Three qubits on a chain with YY coupling, and one mode with tilted coupling

With Pauli matrices X, Y, Z and an untruncated oscillator a, in units of a's quantum,
H = 1.5(Z₁ + Z₂ + Z₃) + Y₁Y₂ + Y₂Y₃ + a†a + (0.6(X₁ + X₂ + X₃) + 0.3(Z₁ + Z₂ + Z₃))(a + a†).
Bound the ground energy E from below, by sums of squares and by constraints on the ground state's moments.

Bounds are rounded outwards (lower ones down, upper ones up). Gaps and percentages come from the printed numbers.

H is real and commutes with the relabelling (3 → 1, 1 → 3). A Ritz state with up to 20 quanta gives E ≤ −7.04029119, which is S ≈ 2.21 below the uncoupled level at −4.832. Dropping the square A†A with A = 0.6(X₁ + X₂ + X₃) + 0.3(Z₁ + Z₂ + Z₃) + a leaves −1.35 + 1.5(Z₁ + Z₂ + Z₃) − 0.72(X₁X₂ + X₁X₃ + X₂X₃) − 0.36(X₁Z₂ + Z₁X₂ + X₁Z₃ + Z₁X₃ + X₂Z₃ + Z₂X₃) + Y₁Y₂ + Y₂Y₃ − 0.18(Z₁Z₂ + Z₁Z₃ + Z₂Z₃), so E ≥ −7.5898, a gap of 0.25 S.

Any other squares A†A may be dropped too, if what remains acts on the qubits alone. Letting A combine a, a† and qubit operators of the same symmetry gives −7.0574, closing 97% of that gap. Further terms in A, the best pair first, with the runners-up in brackets:
X₂a and X₂a†: −7.0443, 99% closed (in their place, the pair with X₁X₃a would reach about −7.0506 and that with X₁X₂X₃a −7.0509).
iY₂a and iY₂a†: −7.040346, 99.99% closed (in their place, the pair with Z₂a would reach about −7.040346 and that with iX₁Y₂X₃a −7.042298).

Pruned and rounded, such a certificate is H = R + Σ Qᵢⱼvᵢ†vⱼ, with Q positive semidefinite and given by its lower triangle:
v = (X₁ + X₃, i(Y₁ + Y₃), Z₁ + Z₃, X₂, iY₂, Z₂, iZ₁Y₂Z₃, a, a†),
Q = [0.395; −0.255, 0.335; 0.102, 0.141, 0.286; 0.473, −0.482, −0.094, 0.755; −0.27, 0.352, 0.149, −0.51, 0.374; 0.198, −0.131, 0.049, 0.24, −0.138, 0.101; −0.097, 0.126, 0.053, −0.182, 0.133, −0.049, 0.05; 0.522, −0.137, 0.386, 0.416, −0.144, 0.26, −0.052, 0.938; 0.078, −0.137, −0.086, 0.184, −0.144, 0.04, −0.052, 0, 0.062].
Expanding reproduces H's terms with oscillators, here up to adjoints and relabelling:
X₁a: 0.522 + 0.078 = 0.6
Z₁a: 0.386 − 0.086 = 0.3
X₂a: 0.416 + 0.184 = 0.6
Z₂a: 0.26 + 0.04 = 0.3
a†a: 0.938 + 0.062 = 1
iY₁a: 0.137 − 0.137 = 0
iY₂a: 0.144 − 0.144 = 0
iZ₁Y₂Z₃a: 0.052 − 0.052 = 0
What remains is R = −3.374 − 0.282(X₁ + X₃) + 0.99(Z₁ + Z₃) + 0.276X₂ + 0.48Z₂ − 0.946(X₁X₂ + X₂X₃) − 0.396(X₁Z₂ + Z₂X₃) + 0.296(Y₁Y₂ + Y₂Y₃) + 0.188(Z₁X₂ + X₂Z₃) − 0.098(Z₁Z₂ + Z₂Z₃) − 0.79X₁X₃ − 0.204(X₁Z₃ + Z₁X₃) − 0.67Y₁Y₃ − 0.838Z₁Z₃ + 0.194(Y₁Y₂Z₃ + Z₁Y₂Y₃) + 0.098Z₁X₂Z₃ − 0.364Z₁Z₂Z₃, whose lowest eigenvalue gives E ≥ −7.186. This short version closes 73% of the first gap.

Allowing every A that is linear in the oscillator is the same as minimizing ⟨H⟩ over moments of degree 2 with all ⟨A†A⟩ ≥ 0, and gives −7.04029121. An eigenstate also has ⟨[H, O]⟩ = 0.
A ground state has ⟨O†[H, O]⟩ ≥ 0 as well, since O cannot lower its energy. One case limits the fourth moment:
O = a²: ⟨1.2(X₁a†²a + X₂a†²a + X₃a†²a) + 0.6(Z₁a†²a + Z₂a†²a + Z₃a†²a) + 2a†²a²⟩ ≤ 0.

With O running over the products whose commutator fits the degree, and ⟨Oᵢ†[H, Oⱼ]⟩ a positive matrix, these constraints leave the bound at −7.04029121, a gap of 9.0e-9 S, both at degree 2 (127 moments, 0.2 s) and at degree 4 (311 moments, 6 s). The solver's residuals are bounded with the ground state's ‖aᵏψ‖ ≤ 2.7ᵏ, which follows from taking those powers for O. Maximizing ⟨H⟩ under all the constraints gives E ≤ −7.0320 with no trial state.

With ⟨H⟩ held below the Ritz bound, the squares and commutators of degree 4, with the limits on fourth moments, enclose these moments of the equal mixture of ground states:
moment | optimum with squares of degree 2 (uncertified) | proved
⟨Z₁⟩ | −0.764 | [−0.7643, −0.7642]
⟨Z₂⟩ | −0.755 | [−0.7549, −0.7548]
⟨Y₁Y₂⟩ | −0.154 | [−0.1540, −0.1539]
⟨X₁a⟩ | −1.149 | [−1.1489, −1.1488]
⟨Z₁a⟩ | −1.349 | [−1.3494, −1.3493]
⟨X₂a⟩ | −1.137 | [−1.1373, −1.1372]
⟨Z₂a⟩ | −1.334 | [−1.3342, −1.3341]
⟨a²⟩ | 3.271 | [3.2707, 3.2708]
⟨a†a⟩ | 3.234 | [3.2341, 3.2342]